BC¹⁰⁺ at a bond length of 1: bounding the mean inverse distance from the nucleus of charge 5 from both sides by a moment bootstrap

An electron moves around two fixed nuclei on the z axis: A, of charge 6, at z = −0.5, and B, of charge 5, at z = 0.5. Its distances are a from A and b from B. E is the ground-state energy. In atomic units, without the constant Coulomb energy between A and B,
  H = −∇²/2 + V, with V = −6/a − 5/b.
Take it as known from a trial state that E ≤ −23.07. The trial state's other means are not bounds, however. The task is to bound the mean inverse distance from the nucleus of charge 5 in the exact state, without a basis set.

Use the prolate spheroidal coordinates λ = a + b and μ = a − b, and let p = λ² − μ², so that λ ≥ 1, −1 ≤ μ ≤ 1 and V = 2μ/p − 22λ/p. The lowest state is unique and has no nodes, so it is a function of λ and μ. With Δ = ∇²,
  |∇λ|² = 4(λ² − 1)/p, |∇μ|² = 4(1 − μ²)/p, ∇λ·∇μ = 0, Δλ = 8λ/p, Δμ = −8μ/p.
The quantity to bound is the mean of O = 2λ/p + 2μ/p. In the trial state, which comes from a large variational calculation, this mean is about 1.05 (computed).

Let ψ be the lowest state, ⟨X⟩ the mean of X with weight |ψ|², and g = ∇ ln ψ. For any function f, ⟨f(H − E)⟩ = 0, which after integrating by parts reads
  ⟨f|g|²/2 + f(V − E) − Δf/4⟩ = 0.
For any vector field Y, integrating by parts gives
  ⟨Y·g + div Y/2⟩ = 0,
where div(h∇v) = ∇h·∇v + hΔv. Here Y and ∇f must stay bounded near the charges, have no jumps, and grow at most like a power, so that no boundary term is left. The bootstrap keeps a few of these identities, forgets that they come from a wave function, and allows any probability distribution of the configuration and of g that satisfies them. The bound is the most extreme mean of any allowed distribution. An identity that this distribution already satisfies can't improve it alone. One that it violates may not either, if other distributions tie with it. To prove a bound, add the identities with multipliers, so that f and Y become sums. Completing the square in g gives
  ⟨f(V − E) − Δf/4 + div Y/2 − |Y|²/(2f)⟩ ≤ 0, provided that f ≥ 0.
As f ≥ 0, this stays true with E raised to −23.07. Call the function in these brackets U. Then if O + U ≥ C everywhere, ⟨O⟩ ≥ C, and if O − U ≤ C everywhere, ⟨O⟩ ≤ C. “Proved” means that this was verified rigorously for all configurations by Bernstein subdivision. Proved bounds are rounded outwards. Limits are for ε → 0⁺, and a vanishing probability can still add to a mean that is large there. The distributions are rounded, so they meet even the kept identities only to within about 3% of their terms.

Each round scans a list of 26 simple identities for single additions, taking each f with its matching Y. It also looks for groups, by adding all the identities up to some degree and, if they gain, dropping the least useful in turn. It sets aside additions that gain too little, are numerically doubtful, or would bring more than 6 new identities or 14 in all. Of the rest it keeps the one with the largest estimate of ln(old gap/new gap)/(n + 1), even if another has a better bound. Here n is the number of identities added, and the gap is to the trial state's mean of O. Any other additions shown are picked afterwards, and only if their bounds are worse and don't nearly tie. The tests on the distributions also come afterwards, and play no part in the choice.

First the lower bound. Start with (1) and (2):
  (1) f = 1: ⟨|g|²⟩/2 + 2⟨μ/p⟩ − 22⟨λ/p⟩ − E = 0.
  (2) Y = ∇λ: ⟨∇λ·g⟩ + 4⟨λ/p⟩ = 0.
These alone give nothing beyond the range of O itself (computed).

Round 1. Some of the candidate identities:
  (3) f = λ: ⟨λ|g|²⟩/2 − 2⟨λ/p⟩ − 22⟨λ²/p⟩ + 2⟨λμ/p⟩ − E⟨λ⟩ = 0.
  (4) Y = λ∇λ: ⟨λ∇λ·g⟩ + 6⟨λ²/p⟩ − 2⟨1/p⟩ = 0.
  (5) Y = ∇μ: ⟨∇μ·g⟩ − 4⟨μ/p⟩ = 0.
Adding identities to those kept so far would give (computed):
  (3) and (4): ⟨O⟩ ≥ 0.75
  (5): ⟨O⟩ ≥ 1.01
Keep (5). With f = 0.2 and Y = 0.6∇λ + 0.6∇μ, ⟨O⟩ ≥ 1.014 is proved.
The allowed distribution with the smallest ⟨O⟩ is about this one (computed), which no wave function has:
  probability 0.588 at λ = 1/ε + 1, μ = 0 (far away, in the midplane), with g = −3∇λ − 3∇μ
  probability 0.32 at λ = 1, μ = 0 (between A and B, in the midplane), with g = −3∇λ − 3∇μ
  probability 0.092 at λ = 1, μ = 0.5 (between A and B, 0.25 from B), with g = −3∇λ − 3∇μ
  probability 2.6ε at λ = 1, μ = ε − 1 (at A), with g = −3∇λ − 3∇μ

Round 2. Some of the candidate identities, tested on this distribution with E = −23.07:
  (3) as above.
    Here the left side tends to +∞.
  (4) as above.
    Here the left side tends to −∞.
  (6) f = μ: ⟨μ|g|²⟩/2 + 2⟨μ/p⟩ − 22⟨λμ/p⟩ + 2⟨μ²/p⟩ − E⟨μ⟩ = 0.
    Here the left side is 0.8 − 2.5 + 27.3 + 2.7 + 1.1 ≈ 29.4.
  (7) Y = μ∇λ: ⟨μ∇λ·g⟩ + 4⟨λμ/p⟩ = 0.
    Here the left side is 0 − 4.95 ≈ −4.95.
  (8) Y = μ∇μ: ⟨μ∇μ·g⟩ + 2⟨1/p⟩ − 6⟨μ²/p⟩ = 0.
    Here the left side is −0.55 + 3.49 − 7.98 ≈ −5.04.
  (9) Y = λ∇μ: ⟨λ∇μ·g⟩ − 4⟨λμ/p⟩ = 0.
    Here the left side is −4.94 + 4.95 ≈ 0.01.
Adding identities to those kept so far would give (computed):
  (3) and (4): no gain (meaning under about 1% of what is left to gain)
  (7): no gain
  (3), (4), (6), (7), (8) and (9): ⟨O⟩ ≥ 1.026
Keep (3), (4), (6), (7), (8) and (9). Leaving one of them out would give, for example (computed):
  (3), (6), (7), (8) and (9) alone: ⟨O⟩ ≥ 1.014
  (3), (4), (6), (7) and (8) alone: no gain
With f = 0.19995 + 0.0766λ − 0.0787μ and Y = (0.5865 + 0.26λ − 0.274μ)∇λ + (0.48 + 0.26λ − 0.27μ)∇μ, ⟨O⟩ ≥ 1.024 is proved.
The allowed distribution with the smallest ⟨O⟩ is about this one (computed), which no wave function has:
  probability 0.292 at λ = 1.123, μ = −0.81 (0.16 from A), with g = −3.15∇λ − 2.83∇μ
  probability 0.24 at λ = 1.255, μ = −0.36 (0.45 from A), with g = −3.12∇λ − 2.79∇μ
  probability 0.23 at λ = 1.48, μ = −1 (on the axis, 0.24 from A), with g = −3.18∇λ − 2.89∇μ
  probability 0.22 at λ = 1.123, μ = −0.85 (0.14 from A), with g = −3.15∇λ − 2.84∇μ
  probability 0.018 at λ = 1, μ = −0.965 (between A and B, 0.018 from A), with g = −3.15∇λ − 2.84∇μ
  probability 0.021ε at λ = 1/ε + 1, μ = 0 (far away, in the midplane), with g = −3.39∇λ − 3.39∇μ

Round 3. Some of the candidate identities, tested on this distribution with E = −23.07:
  (10) f = μ²: ⟨μ²|g|²⟩/2 − 2⟨1/p⟩ + 6⟨μ²/p⟩ − 22⟨λμ²/p⟩ + 2⟨μ³/p⟩ − E⟨μ²⟩ = 0.
    Here the left side is 11.7 − 3.0 + 6.4 − 27.4 − 1.9 + 14.5 ≈ 0.3.
  (11) Y = μ²∇λ: ⟨μ²∇λ·g⟩ + 4⟨λμ²/p⟩ = 0.
    Here the left side is −5.09 + 4.97 ≈ −0.12.
  (12) Y = μ²∇μ: ⟨μ²∇μ·g⟩ + 4⟨μ/p⟩ − 8⟨μ³/p⟩ = 0.
    Here the left side is −2.56 − 4.97 + 7.55 ≈ 0.02.
  (13) Y = μ³∇μ: ⟨μ³∇μ·g⟩ + 6⟨μ²/p⟩ − 10⟨μ⁴/p⟩ = 0.
    Here the left side is 2.05 + 6.42 − 8.44 ≈ 0.03.
  (14) Y = λμ∇λ: ⟨λμ∇λ·g⟩ + 6⟨λ²μ/p⟩ − 2⟨μ/p⟩ = 0.
    Here the left side is 7.6 − 10.2 + 2.5 ≈ −0.1.
  (15) f = λ²: ⟨λ²|g|²⟩/2 + 2⟨1/p⟩ − 6⟨λ²/p⟩ − 22⟨λ³/p⟩ + 2⟨λ²μ/p⟩ − E⟨λ²⟩ = 0.
    Here the left side tends to +∞.
  (16) f = λμ: ⟨λμ|g|²⟩/2 + 2⟨λμ²/p⟩ − 22⟨λ²μ/p⟩ − E⟨λμ⟩ = 0.
    Here the left side is −17.5 + 2.5 + 37.4 − 21.7 ≈ 0.7.
  (17) Y = λ²∇λ: ⟨λ²∇λ·g⟩ + 8⟨λ³/p⟩ − 4⟨λ/p⟩ = 0.
    Here the left side tends to −∞.
Adding identities to those kept so far would give (computed):
  (14): no gain
  (14) and (16): no gain
  (11): ⟨O⟩ ≥ 1.0260
  (10), (11), (12), (13) and (15): ⟨O⟩ ≥ 1.0326
  (15) and (17): ⟨O⟩ ≥ 1.0270
Keep (10), (11), (12), (13) and (15). Leaving one of them out would give, for example (computed):
  (10), (11), (12) and (13) alone: ⟨O⟩ ≥ 1.0264
  (10), (11), (12) and (15) alone: ⟨O⟩ ≥ 1.0313
With f = 0.62546 + 0.05λ − 0.3113μ + 0.01λ² − 0.147μ² and Y = (1.786 + 0.33λ − 0.998μ − 0.486μ²)∇λ + (1.387 + 0.2λ − 1.48μ − 0.6μ² − 0.03μ³)∇μ, ⟨O⟩ ≥ 1.0321 is proved.

Now the upper bound. Start with (1) and (2).
With f = 0.28 and Y = 2.4∇λ, ⟨O⟩ ≤ 35 is proved.
The allowed distribution with the largest ⟨O⟩ is about this one (computed), which no wave function has:
  probability 1 at λ = 1/ε + 1, μ = 0 (far away, in the midplane), with g = −8.57∇λ
  probability 17ε at λ = 1 + ε, μ = 1 (at B), with g = −8.57∇λ

Round 1. Some of the candidate identities, tested on this distribution with E = −23.07:
  (8) as above.
    Here the left side is 0 + 17.0 − 51.0 ≈ −34.0.
  (16) as above.
    Here the left side is 0 + 17 − 187 + 0 ≈ −170.
  (14) as above.
    Here the left side is 0 + 51.0 − 17.0 ≈ 34.0.
  (9) as above.
    Here the left side is 0 − 34.0 ≈ −34.0.
  (3) as above.
    Here the left side tends to +∞.
  (4) as above.
    Here the left side tends to −∞.
Adding identities to those kept so far would give (computed):
  (8): ⟨O⟩ ≤ 4
  (14) and (16): no gain
  (9): ⟨O⟩ ≤ 22
  (3) and (4): ⟨O⟩ ≤ 34
Keep (8). With f = 1 and Y = 3.3∇λ − 3μ∇μ, ⟨O⟩ ≤ 3.8 is proved.
The allowed distribution with the largest ⟨O⟩ is about this one (computed), which no wave function has:
  probability 0.53 at λ = 1.167, μ = −0.86 (0.15 from A), with g = −3.3∇λ − 2.58∇μ
  probability 0.47 at λ = 1.155, μ = 0.86 (0.15 from B), with g = −3.3∇λ + 2.58∇μ

Round 2. Some of the candidate identities, tested on this distribution with E = −23.07:
  (7) as above.
    Here the left side is 0.501 − 0.278 ≈ 0.223.
  (9) as above.
    Here the left side is −0.217 + 0.278 ≈ 0.061.
  (3) as above.
    Here the left side is 21.1 − 3.8 − 48.7 − 0.1 + 26.8 ≈ −4.7.
  (4) as above.
    Here the left side is −8.8 + 13.3 − 3.3 ≈ 1.2.
  (13) as above.
    Here the left side is 2.81 + 7.29 − 8.98 ≈ 1.12.
  (5) as above.
    Here the left side is −0.164 + 0.210 ≈ 0.046.
Adding identities to those kept so far would give (computed):
  (7): no gain
  (9): no gain
  (3) and (4): no gain
  (13): ⟨O⟩ ≤ 2.22
  (5): no gain
Keep (13). With f = 1 and Y = 3.2∇λ + (1.4μ³ − 4.23μ)∇μ, ⟨O⟩ ≤ 2.25 is proved.
The allowed distribution with the largest ⟨O⟩ is about this one (computed), which no wave function has:
  probability 0.48 at λ = 1.171, μ = −0.74 (0.22 from A), with g = −3.2∇λ − 2.56∇μ
  probability 0.33 at λ = 1.17, μ = 0.74 (0.22 from B), with g = −3.2∇λ + 2.56∇μ
  probability 0.19 at λ = 1.165, μ = −1 (on the axis, 0.083 from A), with g = −3.2∇λ − 2.83∇μ

Round 3. Some of the candidate identities, tested on this distribution with E = −23.07:
  (3) as above.
    Here the left side is 20.1 − 3.5 − 45.6 − 1.6 + 27.0 ≈ −3.6.
  (4) as above.
    Here the left side is −8.3 + 12.4 − 3.0 ≈ 1.1.
  (6) as above.
    Here the left side is −5.7 − 1.3 + 17.1 + 2.1 − 6.9 ≈ 5.3.
  (7) as above.
    Here the left side is 3.08 − 3.11 ≈ −0.03.
  (5) as above.
    Here the left side is −0.84 + 2.66 ≈ 1.82.
  (10) as above.
    Here the left side is 11.2 − 3.0 + 6.4 − 27.5 − 1.2 + 14.6 ≈ 0.5.
  (11) as above.
    Here the left side is −4.99 + 5.00 ≈ 0.01.
  (12) as above.
    Here the left side is −0.46 − 2.66 + 4.84 ≈ 1.72.
Adding identities to those kept so far would give (computed):
  (3) and (4): no gain
  (6) and (7): no gain
  (5), (6), (7), (10), (11) and (12): ⟨O⟩ ≤ 1.31
  (5): no gain
Keep (5), (6), (7), (10), (11) and (12). Leaving one of them out would give, for example (computed):
  (5), (6), (7), (10) and (12) alone: ⟨O⟩ ≤ 1.81
  (5), (6), (7), (10) and (11) alone: ⟨O⟩ ≤ 1.85
With f = 0.614 + 1.24μ + 0.72μ² and Y = (1.925 + 3.8μ + 2.2μ²)∇λ + (0.6 − 0.9μ − 3.3μ² − 1.96μ³)∇μ, ⟨O⟩ ≤ 1.32 is proved.
The allowed distribution with the largest ⟨O⟩ is about this one (computed), which no wave function has:
  probability 0.505 at λ = 1.16, μ = −0.61 (0.28 from A), with g = −3.39∇λ − 2.92∇μ
  probability 0.44 at λ = 1.155, μ = −0.93 (0.11 from A), with g = −3.52∇λ − 1.91∇μ
  probability 0.055 at λ = 1.174, μ = 0.83 (0.17 from B), with g = −3.08∇λ + 1.66∇μ

Round 4. Some of the candidate identities, tested on this distribution with E = −23.07:
  (18) Y = μ³∇λ: ⟨μ³∇λ·g⟩ + 4⟨λμ³/p⟩ = 0.
    Here the left side is 3.89 − 3.82 ≈ 0.07.
  (19) f = μ³: ⟨μ³|g|²⟩/2 − 6⟨μ/p⟩ + 12⟨μ³/p⟩ − 22⟨λμ³/p⟩ + 2⟨μ⁴/p⟩ − E⟨μ³⟩ = 0.
    Here the left side is −8.8 + 6.7 − 9.9 + 21.0 + 1.6 − 10.1 ≈ 0.5.
  (15) as above.
    Here the left side is 25.6 + 3.1 − 12.4 − 52.4 − 3.0 + 31.0 ≈ −8.1.
  (17) as above.
    Here the left side is −9.7 + 19.1 − 7.1 ≈ 2.3.
  (3) as above.
    Here the left side is 22.1 − 3.6 − 45.3 − 2.6 + 26.7 ≈ −2.7.
  (4) as above.
    Here the left side is −8.4 + 12.4 − 3.1 ≈ 0.9.
  (20) Y = λμ∇μ: ⟨λμ∇μ·g⟩ + 2⟨λ/p⟩ − 6⟨λμ²/p⟩ = 0.
    Here the left side is 3.89 + 3.56 − 7.35 ≈ 0.10.
  (9) as above.
    Here the left side is −5.34 + 5.19 ≈ −0.15.
Adding identities to those kept so far would give (computed):
  (18) and (19): ⟨O⟩ ≤ 1.216
  (15) and (17): no gain
  (3) and (4): no gain
  (20): no gain
  (9): no gain
Keep (18) and (19). Leaving one of them out would give, for example (computed):
  (18) alone: no gain
  (19) alone: ⟨O⟩ ≤ 1.252
With f = 0.3736 + 0.69μ + 0.59μ² + 0.2μ³ and Y = (1.1 + 1.96μ + 1.9μ² + 0.8μ³)∇λ + (0.2 − μ − 1.8μ² − 0.86μ³)∇μ, ⟨O⟩ ≤ 1.223 is proved.

Together, 1.0321 ≤ ⟨O⟩ ≤ 1.223.